Frustrating spins 1/2 on a 13-site fragment of the triangular lattice

All 13 sites have spin s = 1/2. H = Σ J Sᵢ·Sⱼ over 18 bonds:
J = 1 on 1–6, 1–7, 2–7, 2–8, 3–4, 4–5, 5–6, 6–12, 7–12, 7–13, 8–9, 8–13, 9–10, 10–11
J = x on 1–2, 6–7, 7–8, 12–13
As x rises from 0, bound the first point x* at which the ground state's total spin changes.

Bounds are rounded outwards (lower ones down, upper ones up), and the intercepts and slopes of the states' lines are rounded up. Percentages come from the printed bounds.

Write H = A + xB. For x ≤ 0, Lieb–Mattis applies to the sublattices {1,2,3,5,9,11,12,13} and {4,6,7,8,10}, of spins 8×1/2 = 4 and 5×1/2 = 5/2, so S = 3/2. Let E be the lowest energy with S = 3/2, and F that of the other 6 sectors. Certified diagonalization (0.2 s) gives, at x = 0:
S | multiplets | energy ≥ | slope ⟨B⟩ ≤
1/2 | 429 | −5.607 | 0.639
3/2 | 572 | −5.766 | 0.771
5/2 | 429 | −4.534 | 0.806
7/2 | 208 | −3.207 | 0.719
9/2 | 65 | −1.373 | 0.856
The 2 sectors left out have energy ≥ 0.737.

Split B into solvable pieces, with S(…) summing spins:
  S₇·S(6,8) ≥ −(1/2)×(1 + 1) = −1
  S₁·S₂ ≥ −(1/2)×(1/2 + 1) = −0.75; likewise S₁₂·S₁₃
So B ≥ −1 − 2×0.75 = −2.5. By Weyl, F ≥ −5.607 − 2.5x while E's state at x = 0 gives E ≤ −5.765 + 0.771x, so x* ≥ 0.158/3.271 ≥ 0.0483.

E and F are concave, so they lie above their chords and below their states' lines ⟨A⟩ + x⟨B⟩. The spin holds while one of E's lines is under F's chords, and has changed once one of F's lines is under E's chords. A coarse scan first finds the spin changed at x = 1, so start there.
x = 1: E ≥ −5.295 with line −4.929 − 0.364x, and F ≥ −5.658 (S = 1/2) with line −3.979 − 1.677x.
  −5.765 + 0.771x minus F's chord is −0.158 at 0 and 0.664 at 1, so x* ≥ 1×0.158/0.822 ≥ 0.19.
  −3.979 − 1.677x minus E's chord is 1.787 at 0 and −0.361 at 1, so x* ≤ 1×1.787/2.148 ≤ 0.84.
x = 0.5: E ≥ −5.421 with line −5.707 + 0.574x, and F ≥ −5.391 (S = 1/2) with line −5.462 + 0.144x.
  [0, 0.5] is safe: at worst, at 0.5, −5.420 < −5.391.
  −5.707 + 0.574x minus F's chord is −0.029 at 0.5 and 0.525 at 1, so x* ≥ 0.5 + 0.5×0.029/0.554 ≥ 0.52.
  −5.462 + 0.144x minus E's chord is 0.031 at 0.5 and −0.023 at 1, so x* ≤ 0.5 + 0.5×0.031/0.054 ≤ 0.79.
x = 0.7: E ≥ −5.323 with line −5.595 + 0.391x, and F ≥ −5.395 (S = 1/2) with line −5.261 − 0.189x.
  −5.707 + 0.574x minus F's chord is −0.029 at 0.5 and 0.0898 at 0.7, so x* ≥ 0.5 + 0.2×0.029/0.1188 ≥ 0.548.
  −5.462 + 0.144x minus E's chord is 0.031 at 0.5 and −0.0382 at 0.7, so x* ≤ 0.5 + 0.2×0.031/0.0692 ≤ 0.590.
x = 0.57: E ≥ −5.383 with line −5.679 + 0.523x, and F ≥ −5.385 (S = 1/2) with line −5.403 + 0.035x.
  −5.679 + 0.523x minus F's chord is −0.0265 at 0.5 and 0.00411 at 0.57, so x* ≥ 0.5 + 0.07×0.0265/0.03061 ≥ 0.5606.
  −5.403 + 0.035x minus E's chord is 0.0355 at 0.5 and −0.00005 at 0.57, so x* ≤ 0.5 + 0.07×0.0355/0.03555 ≤ 0.5700.
x = 0.565: E ≥ −5.3849 with line −5.6821 + 0.5264x, and F ≥ −5.3848 (S = 1/2) with line −5.4085 + 0.0423x.
  −5.6821 + 0.5264x minus F's chord is −0.0279 at 0.5 and 0.000116 at 0.565, so x* ≥ 0.5 + 0.065×0.0279/0.028016 ≥ 0.5647.
  −5.4085 + 0.0423x minus E's chord is 0.0002995 at 0.565 and −0.001389 at 0.57, so x* ≤ 0.565 + 0.005×0.0002995/0.0016885 ≤ 0.5659.

So 0.5647 ≤ x* ≤ 0.5659. The width is 0.21% of the lower end, and Weyl's bound reached 8.6% of that end. To first order in x, S = 1/2 would cross at (−5.607 + 5.766)/(0.771 − 0.639) ≈ 1.20. Classical spins start to cant near 0.382. Further diagonalization finds a ground state with S = 1/2 at x = 0.568, 1, 1.5, 2, 3, 5 and 10.